Weighted cluster bounds for the spinless t–V model on the square lattice at n = 1/2

Spinless fermions move on an infinite two-dimensional lattice. The bond vectors, in the lattice basis, are (1,0), (0,1). Each site has four bonds.

  H = Σ_bonds [−t T_ij + V q_i q_j],

with T_ij = c†_i c_j + h.c. and q_i = n_i − ½. Here t = 1 and V = 2. There are n = 1/2 fermions per site, and e is the ground-state energy per site. How well do clusters of 2 to 14 sites bound e from below?

Bounds are rounded outwards (lower ones down, upper ones up), and a tiny safety margin can shift even round values. Unless stated otherwise, gaps and percentages come from the printed numbers.

Single bonds. First write H as a sum of two-site operators h.
  2 per cell: h = −T_12 + 2 q_1 q_2. With N = 0 to 2 fermions the lowest levels are 0.5, −1.5 and 0.5.
The minima add, so e ≥ 2 × (−1.5) = −3.0000.

Upper bounds come from trial states. Uncorrelated sites, filled at random, have energy 0. A Hartree–Fock state in a doubled cell (densities that differ by up to 0.84 on equivalent sites) gives e ≤ −1.2891. Separate strips holding 9/10 of the bonds, in matrix-product states of bond dimension 50, give e ≤ −1.1966. A gap is the distance from a lower bound to −1.2891, relative to the energy 1.2891 gained over the uncorrelated sites.

Anderson's clusters. Averaging a ground state over the lattice's symmetries keeps its energy and gives equivalent terms equal means. So if a cluster operator h has the same total coefficient, for each type of term, as one cell of H, then e = ⟨h⟩, which is at least the lowest level λ of h over all sectors of particle number. Particle–hole symmetry makes a chemical potential unnecessary. A cluster's means refer to the lowest state of h, or to a mixture if there are several. The table gives the lower bound on e when each total is shared equally, and when the shares are optimized. Sites are named by position, so 10 is the site at (1,0).
row | sites | shape | bonds | largest sector | equal weights | optimized | gap | seconds
(a) | 00 01 10 | path | 2 | 3 | −2.0001 | −2.0001 | 55% | <0.1
(b) | 00 01 10 11 | 4-ring | 4 | 6 | −1.6181 | −1.6181 | 26% | <0.1
(c) | 00 01 02 11 | star | 3 | 6 | −1.6667 | −1.6667 | 29% | <0.1
(d) | 00 01 02 10 11 | 4-ring, one dangling site | 5 | 10 | −1.6236 | −1.5427 | 20% | <0.1
(e) | 01 10 11 12 21 | star | 4 | 10 | −1.5001 | −1.5001 | 16% | <0.1
(f) | 00 01 02 10 11 12 | two 4-rings | 7 | 20 | −1.6060 | −1.4913 | 16% | <0.1
(g) | 01 02 10 11 12 21 | 4-ring, two dangling sites | 6 | 20 | −1.5452 | −1.4517 | 13% | <0.1
(h) | 00 01 02 10 11 12 21 | two 4-rings, one dangling site | 8 | 35 | −1.5478 | −1.4198 | 10% | 0.1
(i) | 00 01 02 10 11 12 20 21 | three 4-rings | 10 | 70 | −1.5063 | −1.3891 | 7.8% | 0.2
(j) | 01 02 10 11 12 13 21 22 | two 4-rings, two dangling sites | 9 | 70 | −1.5863 | −1.4081 | 9.2% | 0.2
(k) | 00 01 02 10 11 12 20 21 22 | four 4-rings | 12 | 126 | −1.4616 | −1.3642 | 5.8% | 0.1
(l) | 01 02 03 10 11 12 13 21 22 | three 4-rings, one dangling site | 11 | 126 | −1.4982 | −1.3763 | 6.8% | 0.5
(m) | 01 02 03 10 11 12 13 21 22 23 | four 4-rings, one dangling site | 13 | 252 | −1.4509 | −1.3536 | 5.0% | 0.6
(n) | 01 02 10 11 12 13 20 21 22 31 | three 4-rings, two dangling sites | 12 | 252 | −1.4833 | −1.3619 | 5.6% | 0.5
(o) | 00 01 02 03 10 11 12 13 20 21 22 23 | six 4-rings | 17 | 924 | −1.4407 | −1.3453 | 4.4% | 1
(p) | 01 02 03 10 11 12 13 14 21 22 23 32 | four 4-rings, three dangling sites | 15 | 924 | −1.4265 | −1.3345 | 3.5% | 2
(q) | 01 02 03 10 11 12 13 20 21 22 23 30 31 32 | seven 4-rings | 20 | 3432 | −1.4197 | −1.3214 | 2.5% | 4
(r) | 01 02 03 10 11 12 13 14 20 21 22 23 31 32 | six 4-rings, one dangling site | 19 | 3432 | −1.4330 | −1.3220 | 2.6% | 27
With equal weights (d), (f), (g), (h), (i), (j), (n) and (r) each lose to some smaller cluster. Optimized, (i) with 8 sites beats every equal-weight row. At equal size, optimized (e) beats (d), (g) beats (f) and (p) beats (o) despite having fewer bonds.

Number the sites as listed, from 1. Row (d) has bonds 12 14 23 25 45. Its optimized weights round to
  h = −0.84(T_12 + T_25)/2 − 0.75(T_14 + T_45)/2 − 0.41 T_23 + 3.72(q_1 q_2 + q_2 q_5)/2 + 0.51(q_1 q_4 + q_4 q_5)/2 − 0.23 q_2 q_3.
With 0, 1, 2, … fermions the lowest levels are about 1.00, −1.18, −1.543, −1.543, −1.18, 1.00. The proved minimum gives e ≥ −1.5428. A separate certificate, not shown, has less rounded coefficients, and its own minimum over all particle numbers gives −1.5427.

Row (f) has bonds 12 14 23 25 36 45 56. Its optimized weights round to
  h = −0.88(T_12 + T_23 + T_45 + T_56)/4 − 0.56(T_14 + T_36)/2 − 0.56 T_25 + 3.6(q_1 q_2 + q_2 q_3 + q_4 q_5 + q_5 q_6)/4 − 0.8(q_1 q_4 + q_3 q_6)/2 + 1.2 q_2 q_5.
The levels are about 1.00, −1.12, −1.33, −1.494, −1.33, −1.12, 1.00. The proved minimum gives e ≥ −1.4939. A separate certificate with less rounded coefficients gives −1.4913.

Row (g) has bonds 12 14 25 34 45 46. Its optimized weights round to
  h = −0.3(T_12 + T_25)/2 − 0.7(T_14 + T_45)/2 − (T_34 + T_46)/2 − 0.14(q_1 q_2 + q_2 q_5)/2 + 3.72(q_1 q_4 + q_4 q_5)/2 + 0.42(q_3 q_4 + q_4 q_6)/2.
The levels are about 1.00, −1.444, −1.452, −1.39, −1.452, −1.444, 1.00. The proved minimum gives e ≥ −1.4517.

Row (k) has bonds 12 14 23 25 36 45 47 56 58 69 78 89. In its certificate, h is the sum over rows of the coefficient times the average of the operators.
operators | equal share | mean at equal shares (uncertified) | optimized coefficient, rounded
T_ij, total −2:
  T_12, T_14, T_23, T_36, T_47, T_69, T_78, T_89 | 2/3 | 0.44 | −0.78
  T_25, T_45, T_56, T_58 | 1/3 | 0.26 | −1.22
q_i q_j, total 4:
  q_1 q_2, q_1 q_4, q_2 q_3, q_3 q_6, q_4 q_7, q_6 q_9, q_7 q_8, q_8 q_9 | 2/3 | −0.18 | 0
  q_2 q_5, q_4 q_5, q_5 q_6, q_5 q_8 | 1/3 | −0.16 | 4
The levels are about 1.00, −1.22, −1.27, −1.329, −1.364, −1.364, −1.329, −1.27, −1.22, 1.00. The proved minimum gives e ≥ −1.3642. Equal weights let ⟨T_12⟩ exceed ⟨T_25⟩ by 0.18, and the optimum brings both to about 0.34.

Reweighting (k) gains 0.0974, or 56% of its gap at equal weights. By the unrounded bounds of separate runs, reweighting only q_i q_j gives 36% of that gain and only T_ij gives 32%.

The gap 0.0751 of (k) splits among the terms of H by the difference of their uncertified means:
term | coefficient per site | mean in the bound | in the best trial state | part of the gap
T_ij | −2 | 0.3352 | 0.2563 | 0.158
q_i q_j | 4 | −0.1734 | −0.1941 | −0.083

Result: −1.3214 ≤ e ≤ −1.2891, a gap of 2.5%. The lower bound comes from row (q), by a separate certificate that is not shown.